Lowest level of a polyomino of 17 squares with free, attractive and repulsive walls

· · · · A · ·
B C D E F · ·
G H I J K L M
· N O P Q · ·

In the union of these 17 unit squares, a particle has the energy ∫|∇ψ|² + ∮αψ², so that ∂ψ/∂n + αψ = 0 on the boundary. Here α = 3 along the right of Q; α = −0.5 along the bottom of G, the left of N and the top of A; and α = 0 (free, or Neumann) on every other wall. Bound the lowest eigenvalue λ, in the continuum, and decide its sign. Where is the coarse lower bound's slack?

Bounds are rounded outwards (lower ones down, upper ones up). Gaps come from the printed numbers.

A constant ψ gives λ ≤ (3×1 − 0.5×3)/17 = 3/34. Along a straight run of squares, the energy per unit probability is at least the lowest level of an interval with the same length and end coefficients.

direction | runs | length | α at the ends | level ≥
along x | A | 1 | 0, 0 | 0
along x | BCDEF | 5 | 0, 0 | 0
along x | GHIJKLM | 7 | 0, 0 | 0
along x | NOPQ | 4 | −0.5, 3 | −0.2356
along y | AFKQ | 4 | −0.5, 0 | −0.2667
along y | BG | 2 | −0.5, 0 | −0.3599
along y | CHN, DIO, EJP | 3 | 0, 0 | 0
along y | L, M | 1 | 0, 0 | 0

No square's two runs are cheaper than Q's, so slicing gives λ ≥ −0.5023.

From above, try a piecewise bilinear ψ with these corner values:

 ·  ·  ·  · 20 20  ·  ·
10  9  8  8 10 12  ·  ·
11 10  9  7  7  6  3  3
16 14  9  7  5  3  4  3
 · 16 10  7  4  1  ·  ·

Summed over A to Q, ∫|∇ψ|² = (496 + 12 + 12 + 10 + 34 + 132 + 136 + 94 + 24 + 16 + 52 + 28 + 4 + 196 + 40 + 40 + 52)/6 = 689/3 and ∫ψ² = (8896 + 3606 + 2922 + 2308 + 2320 + 2820 + 5920 + 4012 + 2316 + 1528 + 1018 + 586 + 382 + 5500 + 2470 + 1210 + 406)/36 = 12055/9. The integral of ψ² is 2552/3 where α = −0.5 and 13/3 where α = 3. So λ ≤ −1644/12055 ≤ −0.1363.

Hersch's method gives each shared edge its own number p, and adds p∫ψ² over that edge to the energy on one side and −p∫ψ² on the other, which changes nothing in total. Each square then separates into intervals with these Robin coefficients at their ends (α at walls), and λ is at least the lowest square's level. The table gives each interval's two coefficients and its ground state, with rounded constants and coordinates measured within the square, and adds up the exact levels, each rounded down.

square | x ends: ground state | y ends: ground state | level ≥
A | (0, 0): 1 | (0.66, −0.5): sinh(0.402y + 0.71) | −0.1615
B | (0, 0.1): cos(0.311x) | (−0.24, 0): cosh(0.510(1−y)) | 0.0967 − 0.2605 = −0.1638
C | (−0.1, 0.12): cos(0.0891x + 0.84) | (−0.16, 0): cosh(0.411(1−y)) | 0.0079 − 0.1690 = −0.1611
D | (−0.12, −0.02): cosh(0.380(1−x) − 0.053) | (−0.01, 0): cosh(0.100(1−y)) | −0.1443 − 0.0101 = −0.1544
E | (0.02, −0.37): cosh(0.635x + 0.032) | (0.27, 0): cos(0.497(1−y)) | −0.4033 + 0.2473 = −0.1560
F | (0.37, 0): cos(0.573(1−x)) | (0.55, −0.66): cosh(0.700y + 1.1) | 0.3285 − 0.4905 = −0.1620
G | (0, 0.28): cos(0.506x) | (−0.5, 0.24): cosh(0.644(1−y) + 0.39) | 0.2557 − 0.4151 = −0.1594
H | (−0.28, 0.25): cosh(0.318(1−x) + 1.1) | (−0.19, 0.16): cosh(0.247(1−y) + 0.77) | −0.1011 − 0.0611 = −0.1622
I | (−0.25, 0.13): cosh(0.398(1−x) + 0.34) | (−0.01, 0.01): exp(−0.01y) | −0.1588 − 0.0001 = −0.1589
J | (−0.13, 0.13): exp(−0.13x) | (0.18, −0.27): cosh(0.378y + 0.52) | −0.0169 − 0.1429 = −0.1598
K | (−0.13, 0.26): cos(0.304x + 0.40) | (0.65, −0.55): sinh(0.499y + 1.0) | 0.0921 − 0.2494 = −0.1573
L | (−0.26, 0.15): cosh(0.393(1−x) + 0.40) | (0, 0): 1 | −0.1547
M | (−0.15, 0): cosh(0.397(1−x)) | (0, 0): 1 | −0.1579
N | (−0.5, 0.35): cosh(0.585(1−x) + 0.69) | (0, 0.19): cos(0.423y) | −0.3418 + 0.1785 = −0.1633
O | (−0.35, 0.28): cosh(0.415(1−x) + 0.82) | (0, 0.01): cos(0.0998y) | −0.1720 + 0.0099 = −0.1621
P | (−0.28, 0.44): sin(0.187(1−x) + 0.40) | (0, −0.18): cosh(0.437y) | 0.0349 − 0.1914 = −0.1565
Q | (−0.44, 3): sin(0.809(1−x) + 0.26) | (0, −0.65): cosh(0.905y) | 0.6550 − 0.8184 = −0.1634

Hence λ ≥ −0.1638, set by B. Subdividing tightens this. Each row below uses the optimal p on its grid for the lower bound, and Rayleigh–Ritz with piecewise biquadratic functions for the upper one. The best trial state's kinetic energy is 0.186. Graded parts grow as 1:3:5:… from both ends.

parts per side | numbers p | functions | lower | upper | gap/kinetic energy | time
1 | 23 | 91 | −0.1606 | −0.1493 | 6.1% | 9 ms
2 equal | 114 | 317 | −0.1548 | −0.1505 | 2.3% | 20 ms
4 graded | 500 | 1177 | −0.1524 | −0.1511 | 0.70% | 60 ms
8 graded | 2088 | 4529 | −0.15155 | −0.15120 | 0.19% | 0.2 s
16 graded | 8528 | 17761 | −0.151312 | −0.151223 | 0.048% | 0.7 s

The attraction pulls λ below zero, which the bilinear trial state is the first to prove.

With undivided squares, the best p makes all 17 levels equal, and their Lagrange multipliers act as probabilities. On the best trial state the 17 inequalities have a total slack of −0.151223 − (−0.1606) ≈ 0.0094. The shares, uncertified, are:

square | multiplier | trial probability | slack
A | 26.1% | 21.8% | 6.2%
G | 10.5% | 11.8% | 3.0%
N | 9.2% | 10.2% | 1.1%
H | 6.8% | 7.5% | 6.8%
B | 6.1% | 7.1% | 0.3%
F | 7.7% | 6.6% | 16.6%
C | 5.1% | 5.7% | 1.0%
O | 4.3% | 4.7% | 0.8%
E | 4.7% | 4.7% | 19.4%
I | 4.2% | 4.5% | 2.6%
D | 4.2% | 4.4% | 1.1%
J | 3.1% | 3.1% | 4.8%
P | 2.2% | 2.4% | 1.0%
K | 2.4% | 2.2% | 9.4%
L | 1.5% | 1.4% | 13.4%
M | 1.1% | 1.0% | <0.1%
Q | 0.8% | 0.9% | 12.5%